Effective mass along ∇z from the ground state's density, in a hexagonal lattice with space group P6̄c2

In the infinite continuum, H = −∇² + (∇²√ρ)/√ρ has ground state √ρ, where

ρ = 1 + 0.1 C₁ − 0.25 C₂
C₁ = sin x − sin y − sin(x − y)
C₂ = [sin(2x − y) − sin(x − 2y) − sin(x + y)] sin z

The coordinates are the phases of the reciprocal basis vectors, in which ∇² = ∂x² + ∂x∂y + ∂y² + 1.5∂z². For small k along ∇z the lowest band is φ|k|². Bound φ = m/m*, which is also a mean-field condensate's superfluid fraction at this density.

Bounds are rounded outwards (lower ones down, upper ones up). Percentages come from the printed numbers.

For periodic u, the state √ρ exp(iκ(z + u)) has energy κ²J, where J = ⟨ρ|∇(z + u)|²⟩ is a mean over the cell. The best u is exact to order κ², so φ = min J/1.5. Subdividing the cell proves 0.33 ≤ ρ ≤ 1.67, so φ ≥ 0.33. By Cauchy–Schwarz, any conserved current also gives a lower bound. A uniform one gives φ ≥ 1/⟨1/ρ⟩ ≥ 0.92, and straight streamlines (Leggett) the mean of each line's harmonic mean, φ ≥ 0.94. At fixed z, ρ averages to 1, so no u(z) improves on φ ≤ 1.

Any u has a residual r = ∇·ρ∇(z + u), and correcting it would lower J by exactly ⟨r (−∇·ρ∇)⁻¹ r⟩. Replacing ρ there by its extremes puts the minimum between J − R/0.33 and J − R/1.67, where R = ⟨r (−∇²)⁻¹ r⟩. These six waves are needed, with −∇²f = tf:

wave | t | mean square
f₁ = [sin(2x − y) − sin(x − 2y) − sin(x + y)] cos z | 4.5 | 3/4
f₂ = sin 2z | 6 | 1/2
f₃ = [cos(3x − 2y) − cos(3x − y) − cos(2x − 3y) + cos(2x + y) + cos(x − 3y) − cos(x + 2y)] cos z | 8.5 | 3/2
f₄ = [cos(2x − y) + cos(x − 2y) + cos(x + y)] sin 2z | 9 | 3/4
f₅ = [cos 3x + cos 3y + cos(3x − 3y)] sin 2z | 15 | 3/4
f₆ = [cos(4x − 2y) + cos(2x − 4y) + cos(2x + 2y)] sin 2z | 18 | 3/4

∇z·∇C₁ = 0 and ∇z·∇C₂ = 1.5 f₁. So u = 0 has r = −0.375 f₁ and R = 0.375²×(3/4)/4.5 ≈ 0.023438, giving 0.952 ≤ φ ≤ 0.991. Next vary u in f₁.

−∇·(C₁∇f₁) = 3 f₃
−∇·(C₂∇f₁) = (9/4) f₂ − (9/4) f₄ + (15/4) f₅ − (9/4) f₆

With coefficient c₁, J = 1.5 + 0.5625 c₁ + 3.375 c₁². Near its minimum, u = −0.083 f₁ has J ≈ 1.47656 and
r = −0.0015 f₁ − 0.0466875 f₂ + 0.0249 f₃ + 0.0466875 f₄ − 0.0778125 f₅ + 0.0466875 f₆.
Then R ≈ 0.000867 (its largest parts being 35% from f₅, 21% from f₄ and 21% from f₂), so 0.9826 ≤ φ ≤ 0.9841. The best u has the symmetry of ∇z·∇ρ, and all such waves up to a cutoff give:

symmetrized waves in u | J/1.5 ≤ | φ ≥ | φ ≤ | width/(1 − φ) | time
1 with t ≤ 4.5 | 0.9844 | 0.9826 | 0.9841 | 9.2% | 5 ms
4 with t ≤ 7 | 0.9843 | 0.9828 | 0.9840 | 7.4% | 2 ms
9 with t ≤ 10 | 0.98405 | 0.98318 | 0.98388 | 4.3% | 1 ms
20 with t ≤ 19 | 0.983740 | 0.983677 | 0.983728 | 0.31% | 1 ms
44 with t ≤ 29.5 | 0.983723 | 0.983702 | 0.983719 | 0.10% | 14 ms
102 with t ≤ 50.5 | 0.98371455 | 0.98371341 | 0.98371433 | 0.0056% | 15 ms
228 with t ≤ 85 | 0.98371406 | 0.98371401 | 0.98371405 | 0.00025% | 10 ms

So 1.01655557 ≤ m*/m ≤ 1.01655562. Second order in ρ − 1 gives 1 − 0.023438/1.5, which is provably too high, by about 4.1% of 1 − φ. Along ∇x, φ lies in [0.9758, 0.9759], so that direction is heavier.

Changing the modulation gives:

ρ | second order | certified φ
1 + 0.05 C₁ − 0.125 C₂ | 0.9961 | [0.9960, 0.9961]
1 − 0.25 C₂ | 0.9844 | [0.9837, 0.9838]
1 + 0.1 C₁ | 1 | 1